The ground-state spin of spins 2 on a singly bridged pair of tetrahedra

All 8 sites have spin s = 2. H = Σ J Sᵢ·Sⱼ over 13 bonds:
J = 3 on 1–2, 1–3, 1–4, 2–3, 2–4, 3–4, 5–6, 5–7, 5–8, 6–7, 6–8, 7–8
J = 1 on 4–5
Without diagonalizing, which total spin from 0 to 16 has the least energy E(S)? M is the total Sᶻ.

Bounds are rounded outwards (lower ones down, upper ones up). Differences and the percentage come from the printed bounds.

Lieb–Mattis fails on the loop 1–2–3–1, with its 3 antiferromagnetic bonds. A best collinear state turns 2, 3, 5, 6 down and frustrates 1–4, 2–3, 5–6, 7–8, for an energy −148 + 2×48 = −52 and |M| = 0.

S(A) sums the spins on the sites A, and a ⊗ b → c gives the sizes of two spins and of their sum. In a coupled state Sᵢ acts as gᵢS(A) (projection theorem), with g = 1 at first. Joining A to B adds the energy K times the product S(A)·S(B), where K = Σ J gᵢgⱼ over the bonds between them:
  S₃ with S₄, 2 ⊗ 2 → 0: product (0 − 6 − 6)/2 = −6, K = 3, energy −18.
  S₁ with S₂, 2 ⊗ 2 → 0: product (0 − 6 − 6)/2 = −6, K = 3, energy −18.
  S₇ with S₈, 2 ⊗ 2 → 0: product (0 − 6 − 6)/2 = −6, K = 3, energy −18.
  S₅ with S₆, 2 ⊗ 2 → 0: product (0 − 6 − 6)/2 = −6, K = 3, energy −18.
So min E ≤ −4×18 = −72, with S = 0. A matrix-product state certifies E(0) ≤ −73.752. Any sector with a lower bound above that is out.

Split H − 3M into solvable pieces, whose minima add up to a lower bound. M′ is a piece's own M:
  S₄·S₅ is least at 2 ⊗ 2 → 0: −6
  1.5 S(1,2,3,4)² − 3M′ is least at spin 0: 1.5×0 − 3×0 = 0; likewise S(5,6,7,8)²
The pieces' fields total 3 on every site. Subtract the squares' s(s+1) terms, 72. The sum is −6 − 72 = −78, so at M = S, E(S) ≥ −78 + 3S. That reaches −73.752 at S ≈ 1.42, and excludes S ≥ 2.

A moment bound minimizes ⟨H⟩ requiring only ⟨O†O⟩ ≥ 0 for spin polynomials O of a given degree (at degree 3, scalars and vectors on connected sites), and that S² acts as S(S+1) in the moments used. Optimality adds two facts about a sector's lowest state: ⟨[H, Sᵢ·Sⱼ×Sₖ]⟩ = 0, and ⟨[O, [H, O]]⟩ ≥ 0 for O = Σ c Sᵢ·Sⱼ. Certified bounds on E(S) (costs are for S = 0):
S | multiplets | degree 1 (5 moments, <0.1 s) ≥ | degree 2 (37, <0.1 s) ≥ | + optimality (37, 0.2 s) ≥ | + degree 3 (111, 0.7 s) ≥ | trial ≤
0 | 1085 | −78.001 | −74.075 | −74.054 | −73.841 | −73.752
1 | 3080 | −76.501 | −72.419 | −72.414 | −72.123 | −71.944
The spins not listed are already excluded.

Degree 1 removes none; degree 2 removes S = 1. E(0) is enclosed to 0.089 (0.12% of 73.752). So the ground state has S = 0, as the collinear state suggests. The lowest level of another spin lies between −72.123 + 73.752 = 1.629 and −71.944 + 73.841 = 1.897 higher.

Uncertified, symmetrized ⟨Sᵢ·Sⱼ⟩ at S = 0 in the last relaxation (trial state in brackets), for one bond of each symmetry class: −2.10 (−2.00) on 1–2, −1.82 (−1.93) on 1–4, −3.24 (−3.05) on 4–5.